A one-dimensional cluster ABCD with contact forces

The real line holds one particle A of mass 2, one particle B of mass 1, one particle C of mass 1 and a fixed centre D. H = Σpᵢ²/2mᵢ + Σgᵢⱼδ(xᵢ − xⱼ) over six pairs (ħ = 1), where g(AB) = 0, g(AC) = −2, g(AD) = −2, g(BC) = −2, g(BD) = −2 and g(CD) = −3. Is ABCD stable, and where is the bottom E of its spectrum?

Decimal bounds, including those on the margin of stability, are rounded outwards (lower ones down, upper ones up). Percentages come from the printed bounds.

A pair of reduced mass μ has the cusp exp(−κ|x|), with κ = −μg: κ(AB) = 0 × 2/3 = 0, κ(AC) = 2 × 2/3 = 4/3, κ(AD) = 2 × 2 = 4, κ(BC) = 2 × 1/2 = 1, κ(BD) = 2 × 1 = 2 and κ(CD) = 3 × 1 = 3. So AC is bound at −½ × 4/3 × 2 = −4/3, AD is bound at −½ × 4 × 2 = −4, BC is bound at −½ × 1 × 2 = −1, BD is bound at −½ × 2 × 2 = −2 and CD is bound at −½ × 3 × 3 = −9/2.

Share each particle's kinetic energy equally among its attractive pairs (two for A, two for B, three for C), which then have reduced masses μ(AC) = 12/7, μ(AD) = 4, μ(BC) = 6/5, μ(BD) = 2 and μ(CD) = 3. That gives E ≥ −Σμg²/2 = −2193/70 ≥ −31.3286.

Barta: E is at least the least Hψ/ψ of any positive ψ. The product ψ of the six cusps cancels every δ, and decays in each gap at the rate a = Σκ of the pairs spanning it. With vᵢ = −∂ᵢ ln ψ/mᵢ, the twelve orderings up to reflection have
ordering | a | v | Hψ/ψ = −Σ½mv² | probability, rounded to sum to 1
ABCD | 16/3, 25/3, 9 | −8/3, −3, −2/3, 0 | −71/6 | 0.0390
ABDC | 16/3, 25/3, 16/3 | −8/3, −3, 0, 16/3 | −155/6 | 0.0659
ACBD | 16/3, 8, 9 | −8/3, −8/3, −1, 0 | −67/6 | 0.0406
ACDB | 16/3, 8, 3 | −8/3, −8/3, 0, 3 | −91/6 | 0.1220
ADBC | 16/3, 19/3, 16/3 | −8/3, 0, 1, 16/3 | −131/6 | 0.0867
ADCB | 16/3, 19/3, 3 | −8/3, 0, 10/3, 3 | −103/6 | 0.1541
BACD | 3, 25/3, 9 | −3, −8/3, −2/3, 0 | −71/6 | 0.0694
BADC | 3, 25/3, 16/3 | −3, −8/3, 0, 16/3 | −155/6 | 0.1171
BCAD | 3, 19/3, 9 | −3, −10/3, −4/3, 0 | −71/6 | 0.0913
BDAC | 3, 8, 16/3 | −3, 0, 4/3, 16/3 | −41/2 | 0.1220
CABD | 16/3, 8, 9 | −16/3, −4/3, −1, 0 | −33/2 | 0.0406
CBAD | 16/3, 19/3, 9 | −16/3, −1, −4/3, 0 | −33/2 | 0.0513
The least value, in ABDC and BADC, proves E ≥ −155/6 ≥ −25.8334. The probabilities go as 1/Πa, and averaging with their unrounded values gives E ≤ −75493/4206 ≤ −17.9488.

The v need not be a gradient. Squaring ∂ᵢ + mᵢvᵢ proves E ≥ −max Σ½mv² whenever the separation speeds of two neighbours, before and after their exchange, add up to at least −2g: 0 for AB, 4 for AC, 4 for AD, 4 for BC, 4 for BD and 6 for CD. The centre D keeps v = 0. The optimum rounds to this, with v reversed and negated in mirror images.
ordering | v | Σ½mv²
ABCD | −3.21, −3.58, −1.85, 0 | 18.42355
ABDC | −2.45, −2.77, 0, 4.15 | 18.4502
ACBD | −3.54, −3.29, −1.02, 0 | 18.46385
ACDB | −3.24, −2.67, 0, 2.98 | 18.50225
ADBC | −2.33, 0, 1.23, 4.95 | 18.4366
ADCB | −2.52, 0, 3.33, 3.61 | 18.4109
BACD | −3.59, −3.22, −1.83, 0 | 18.4869
BADC | −2.76, −2.44, 0, 4.17 | 18.45685
BCAD | −3.99, −4.09, −1.48, 0 | 18.5145
BDAC | −2.66, 0, 1.56, 4.99 | 18.42145
CABD | −5.43, −1.68, −1.34, 0 | 18.46265
CBAD | −5.43, −1.33, −1.67, 0 | 18.4158
In BADC, for instance, BA has 0.32 − 0.32 = 0 with ABDC, AD has 2.44 + 1.56 = 4 with BDAC and DC has 4.17 + 1.83 = 6 with BACD. Hence E ≥ −18.5145.

For an upper bound, let the rate in a gap depend freely on the two groups that it separates: a = 5.5 for A–BCD, 3.1 for B–ACD, 4.9 for C–ABD, 9.8 for D–ABC, 8.3 for AB–CD, 8.3 for AC–BD and 6.5 for AD–BC.
ordering | probability | v | Σ½mv² | contacts Σga
ABCD | 0.0364 | −2.75, −2.8, −1.5, 0 | 12.61 | −16.6 − 29.4 = −46
ABDC | 0.0729 | −2.75, −2.8, 0, 4.9 | 23.49 | −16.6 − 14.7 = −31.3
ACBD | 0.0364 | −2.75, −2.8, −1.5, 0 | 12.61 | −11 − 16.6 − 19.6 = −47.2
ACDB | 0.1152 | −2.75, −2.8, 0, 3.1 | 16.29 | −11 − 24.9 − 6.2 = −42.1
ADBC | 0.0931 | −2.75, 0, 1.6, 4.9 | 20.85 | −11 − 13 − 9.8 = −33.8
ADCB | 0.1471 | −2.75, 0, 3.4, 3.1 | 18.15 | −11 − 19.5 − 6.2 = −36.7
BACD | 0.0646 | −3.1, −2.6, −1.5, 0 | 12.69 | −16.6 − 29.4 = −46
BADC | 0.1293 | −3.1, −2.6, 0, 4.9 | 23.57 | −16.6 − 14.7 = −31.3
BCAD | 0.0826 | −3.1, −3.4, −1.65, 0 | 13.31 | −6.2 − 13 − 19.6 = −38.8
BDAC | 0.1293 | −3.1, 0, 1.7, 4.9 | 19.70 | −6.2 − 16.6 − 9.8 = −32.6
CABD | 0.0409 | −4.9, −1.7, −1.5, 0 | 16.02 | −9.8 − 19.6 = −29.4
CBAD | 0.0522 | −4.9, −1.6, −1.65, 0 | 16.01 | −9.8 − 19.6 = −29.4
The unrounded entries give E ≤ −18.1259, and sums of 3, 8 and 24 such functions give −18.1489, −18.2201 and −18.2548 (1.3 s).

Against E ≤ −18.2548, relative gaps are 72% for shared kinetic energy, 42% for Barta and 1.1% for the unrounded v, whose bound is −18.4504 (30 ms). Uncertified, the optimum's multipliers (and the trial state) give probability 0.144 (0.146) to ADCB, 0.151 (0.138) to BADC and 0.142 (0.134) to BDAC, the trial state's three likeliest orderings, while ⟨δ⟩ is 1.87 (1.88) for AB, 2.89 (2.79) for AC, 4.74 (4.78) for AD, 2.16 (2.08) for BC, 2.71 (2.73) for BD and 3.97 (3.91) for CD.

The same bound on the fragments gives thresholds of at least −12.9598 for B + ACD, at least −9.6994 for A + BCD, −6 for C + ABD, −5 for AD + BC, −9/2 for AB + CD, −10/3 for AC + BD and at least −2.5650 for D + ABC. So ABCD is stable, by at least 5.2950, or about 29% of |E|.